The transverse-field Ising model on a 10-site fragment of the face-centred cubic lattice, at Γ = 2

With Pauli matrices on 10 sites, H = C − Γ Σ Xᵢ and C = Σ J ZᵢZⱼ over 21 bonds:
J = 2 on 3–10
J = 1 on 2–4, 2–5, 2–6, 2–7, 2–9, 4–6, 4–9, 5–7, 5–9, 6–9, 7–9
J = −1 on 1–4, 1–6, 1–8, 3–5, 3–7, 4–8, 5–10, 6–8, 7–10
Bound the lowest energy E₀.

Bounds are rounded outwards (lower ones down, upper ones up), and the values g(b) are rounded down before they are summed. Errors come from the printed bounds.

C is least, −12, in 6 configurations, such as {2,9} down, which frustrates 2–9, 3–10, 4–6, 5–7. So −12 − 10×2 = −32 ≤ E₀ ≤ −20, the energy with every X = 1. Give each site half of its bonds' energy, of size at most ½Σ|J|. Xᵢ anticommutes with that, so E₀ ≥ −2×√(2² + 1.5²) − 2×√(2² + 2²) − 6×√(2² + 2.5²) ≥ −29.867. That ignores frustration. Sharing out only 0.6C, and bounding the rest by C's minimum, E₀ ≥ −0.4×12 − 2×√(2² + 0.9²) − 2×√(2² + 1.2²) − 6×√(2² + 1.5²) ≥ −28.852.

No off-diagonal element is positive, so E₀ ≥ min Hψ/ψ over configurations, for any ψ > 0 (Barta). Take ψ = r^(C/2) with r = 0.825. If flipping site i raises C by 2bᵢ, then Hψ/ψ = Σ g(bᵢ) with g(b) = −b/2 − 2×0.825ᵇ, which is at least −3.265 at b = 5, −2.927 at 4, −2.624 at 3, −2.362 at 2, −2.15 at 1, −2 at 0, −1.925 at −1, −1.939 at −2, −2.062 at −3, −2.318 at −4, −2.734 at −5. The worst configuration at each value of C:
C | configurations | down spins of the worst | Hψ/ψ
−12 | 6 | {2,9} | 8g(3) + 2g(0) ≥ −24.992
−10 | 8 | {1,3,4,5,6,8} | 5g(3) + 2g(2) + 2g(1) + g(−1) ≥ −24.069
−8 | 16 | {2,3,5} | 3g(3) + 2g(2) + 4g(1) + g(−1) ≥ −23.121
−6 | 100 | {2,5,9} | g(5) + 4g(3) + 2g(1) + 2g(−2) + g(−3) ≥ −24.001
−4 | 188 | {1,4…8} | 6g(3) + 2g(−1) + 2g(−4) ≥ −24.23
−2 | 160 | {3,5} | 3g(3) + 2g(2) + 3g(−1) + 2g(−3) ≥ −22.495
0 | 144 | {2,4,5,9} | 2g(5) + 2g(1) + 2g(−1) + 2g(−2) + 2g(−3) ≥ −22.682
2 | 172 | {1,2,4…8} | g(5) + 2g(3) + 2g(1) + 3g(−3) + 2g(−4) ≥ −23.635
4 | 104 | {2,5,7,9} | 4g(3) + 2g(−1) + 2g(−4) + 2g(−5) ≥ −24.45
6 | 24 | {1,3,5,8} | g(3) + 2g(2) + 3g(−1) + 2g(−3) + 2g(−5) ≥ −22.715
8 | 32 | {1,2,4,5,6,7} | g(5) + g(1) + 2g(−1) + 4g(−3) + 2g(−4) ≥ −22.149
10 | 44 | {2,4,5,7,9} | g(5) + 2g(1) + 3g(−3) + 2g(−4) + 2g(−5) ≥ −23.855
12 | 20 | {1,2,4…9} | 2g(3) + 2g(−1) + 2g(−4) + 4g(−5) ≥ −24.67
18 | 4 | {1,2,4,5,6,7,9} | g(1) + 3g(−3) + 2g(−4) + 4g(−5) ≥ −23.908
20 | 2 | {2,4,5,6,7,9} | 2g(−1) + 2g(−4) + 6g(−5) ≥ −24.89
So Barta's bound is E₀ ≥ −24.992.

The eigenvector certifies −22.44354 ≤ E₀ ≤ −22.44353. It has mean X ≈ 0.88, and weight ≈ 0.12 on the 6 minima of C. Optimized Barta and Rayleigh bounds, with sizes counted after symmetry, and errors from that upper end relative to the 2.44353 that it gains below −20:
  log ψ ∝ C (1 parameter): −24.972 (103%) and −22.289 (6.3%)
  a weight per bond (9 parameters): −23.307 (35%) and −22.379 (2.6%)
  + ZᵢZⱼ at distance 2 (12 parameters): −22.777 (14%) and −22.4356 (0.32%)
  + all ZᵢZⱼ (15 parameters): −22.687 (10%) and −22.4412 (0.095%)
  + any function of each bᵢ (26 parameters): −22.540 (3.9%) and −22.44267 (0.035%)
Minimizing ⟨H⟩ subject only to ⟨O†O⟩ ≥ 0 needs no enumeration. It gives −22.654 (8.6%; 50 moments) with O spanned by 1 and single Paulis, −22.654 (8.6%; 118 moments) with bond ZZ too and −22.4473 (0.15%; 621 moments, 1 s) with all bond strings.

The two simple lower bounds at other fields, each retuned, with wC shared out among the sites and the rest bounded by C's minimum:
Γ | w | anticommutation ≥ | r | Barta ≥ | E₀ ≤
0.25 | 0.05 | −14.14 | 0.562 | −12.86 | −12.46
1 | 0.3 | −20.43 | 0.737 | −17.21 | −15.20
3 | 0.85 | −37.28 | 0.869 | −33.75 | −31.65
10 | 1 | −102.47 | 0.9535 | −101.36 | −100.55